Moment hierarchy for a compass–Heisenberg-type model on the triangle-decorated triangular lattice, K = (1, 1, 1), J = −0.3

Spins 1/2 with Pauli matrices σ = (X, Y, Z) sit on the infinite triangular lattice with an extra site joined to both ends of every bond. Its 2D cell has four sites (A, B1 to B3), and A(1,0) is A shifted by (1,0) cells. Each cell's nine bonds form three symmetry classes:
class 1, K₁ = 1: x-bonds A–A(1,0), A–A(0,1), A–A(1,−1) (original bonds, making a connected net)
class 2, K₂ = 1: y-bonds A–B1(0,−1), A–B2(1,0), A–B3 (making three-arm stars)
class 3, K₃ = 1: x-bonds A–B1, A–B2, A–B3(1,−1) (making three-arm stars)
H = Σ K σᵞᵢσᵞⱼ + J Σ σᵢ·σⱼ counts each bond once, with J = −0.3. Here γ is the bond's own axis. Bound the ground-state energy per site, e.

Bounds and proved ranges are rounded outwards (lower ends down, upper ends up). Gaps and percentages come from the printed numbers.

Let k₁, k₂, k₃ be the means of ⟨σᵞσᵞ⟩ over each class and c₁, c₂, c₃ those of ⟨σ·σ⟩ over each class. Then e = 0.75 k₁ + 0.75 k₂ + 0.75 k₃ − 0.225 c₁ − 0.225 c₂ − 0.225 c₃. One bond is diagonal in Bell states, with levels −0.1, −1.3, 0.7, 0.7. Term by term, e ≥ −(9/4) × 1.3 = −2.9250.

Any state bounds e from above. These repeat a unit along the given cell vectors, perhaps with commuting or disjoint gates on top, so that interval arithmetic can evaluate them on the infinite lattice.
optimized unit | repeated by | e ≤
twelve unentangled spins | (1,1) (1,−2) | −0.8059
twelve spins with 27 commuting gates exp(−iθSᶻSᶻ), one a bond, in local axes | (1,1) (1,−2) | −0.9095
one 12-site cluster | (1,1) (1,−2) | −0.8850
one 12-site cluster joined by two 4-site gates | (1,1) (1,−2) | −0.9289

The matrix ⟨P†Q⟩ over any list of operators is positive semidefinite in every state. A ground state averaged over symmetries keeps its energy, so entries can be equated under translations and 6 point operations, and many vanish or coincide by spin symmetries and time reversal. Optimizing over the remaining entries, or moments, is a semidefinite program, whose dual certificate is verified in interval arithmetic. Lists are centred on A and B1, with 1 included, and reach is the sum of an operator's sites' distances from the centre, in bonds. For example, with A, A(1,0), B3, B1 as sites 0 to 3, the matrix's real part includes
P \ Q | X₀ | X₁ | X₂ | iZ₀Y₂ | iZ₀Y₃
X₀ | 1 | k₁ | ⟨X₀X₂⟩ | k₂ | ⟨Y₀Y₃⟩
X₁ | k₁ | 1 | ⟨X₁X₂⟩ | 0 | 0
X₂ | ⟨X₀X₂⟩ | ⟨X₁X₂⟩ | 1 | −⟨Z₀Z₂⟩ | 0
iZ₀Y₂ | k₂ | 0 | −⟨Z₀Z₂⟩ | 1 | ⟨Y₂Y₃⟩
iZ₀Y₃ | ⟨Y₀Y₃⟩ | 0 | 0 | ⟨Y₂Y₃⟩ | 1

rung | operators added (how many at each centre) | moments | e ≥ | relative gap to −0.9289 | seconds
1 | X, Y, Z to reach 1 (39+9); H's own bond strings to reach 1 (36+6) | 42 | −1.1504 | 24% | <0.1
2 | X, Y, Z to reach 4 (579+399); H's own bond strings to reach 2 (72+9) | 993 | −1.1419 | 23% | 3
3 | other Pauli strings on bonds to reach 2 (144+18) | 1308 | −1.0793 | 16% | 5
4 | other Pauli strings on bonds to reach 4 (612+246) | 3765 | −1.0790 | 16% | 45

Starting from rung 3's −1.0793, each group of operators is either dropped or extended by one shell, and the extensions' gains were used to choose rung 4:
operators | e ≥ if dropped | next reach (how many) | moments | e ≥ if extended
X, Y, Z | −1.1421 | not run | – | –
H's own bond strings | −1.0831 | 3 (216+69) | 2397 | −1.0793
other Pauli strings on bonds | −1.1419 | 3 (432+138) | 2766 | −1.0791
Dropping X, Y, Z costs most, 0.0628 or 42% of that rung's gap. Of the extensions that were run, that of other Pauli strings on bonds gains most, 0.0002 or 0.13% of that rung's gap.

Rung 4 raises the −2.9250 found by hand to −1.0790, with a separate certificate that isn't printed. So −1.0790 ≤ e ≤ −0.9289, which is 0.1230 to 0.2731 below the unentangled state's −0.8059. Minimizing and maximizing a mean under rung 3 and e ≤ −0.9289 bounds it too.
symmetry-averaged mean | rung 4, uncertified | best trial state | proved range
k₁ | −0.324 | −0.245 | −0.334 to −0.015
k₂ | −0.327 | −0.212 | −0.726 to 0.074
k₃ | −0.696 | −0.584 | not run
c₁ | −0.095 | 0.055 | not run
c₂ | 0.582 | 0.607 | not run
c₃ | −0.181 | −0.004 | −1.083 to 0.891

At other values of J, rung 3 and a state with commuting gates, its repeating unit and angles chosen afresh for each row, give these bounds, beside some of the rung's uncertified means:
J | e ≥ | e ≤ | relative gap | c₁ | c₂ | c₃
−0.9 | −2.1224 | −2.1109 | 0.54% | 0.93 | 0.98 | 0.97
−0.7 | −1.6981 | −1.6845 | 0.81% | 0.88 | 0.95 | 0.94
−0.5 | −1.3016 | −1.2751 | 2.1% | 0.74 | 0.89 | 0.82
−0.1 | −1.1035 | −0.9908 | 11% | −0.28 | 0.14 | −0.53
0.1 | −1.2717 | −1.1459 | 11% | −0.35 | −0.19 | −0.91
0.5 | −1.8202 | −1.5586 | 17% | −0.34 | −0.57 | −1.20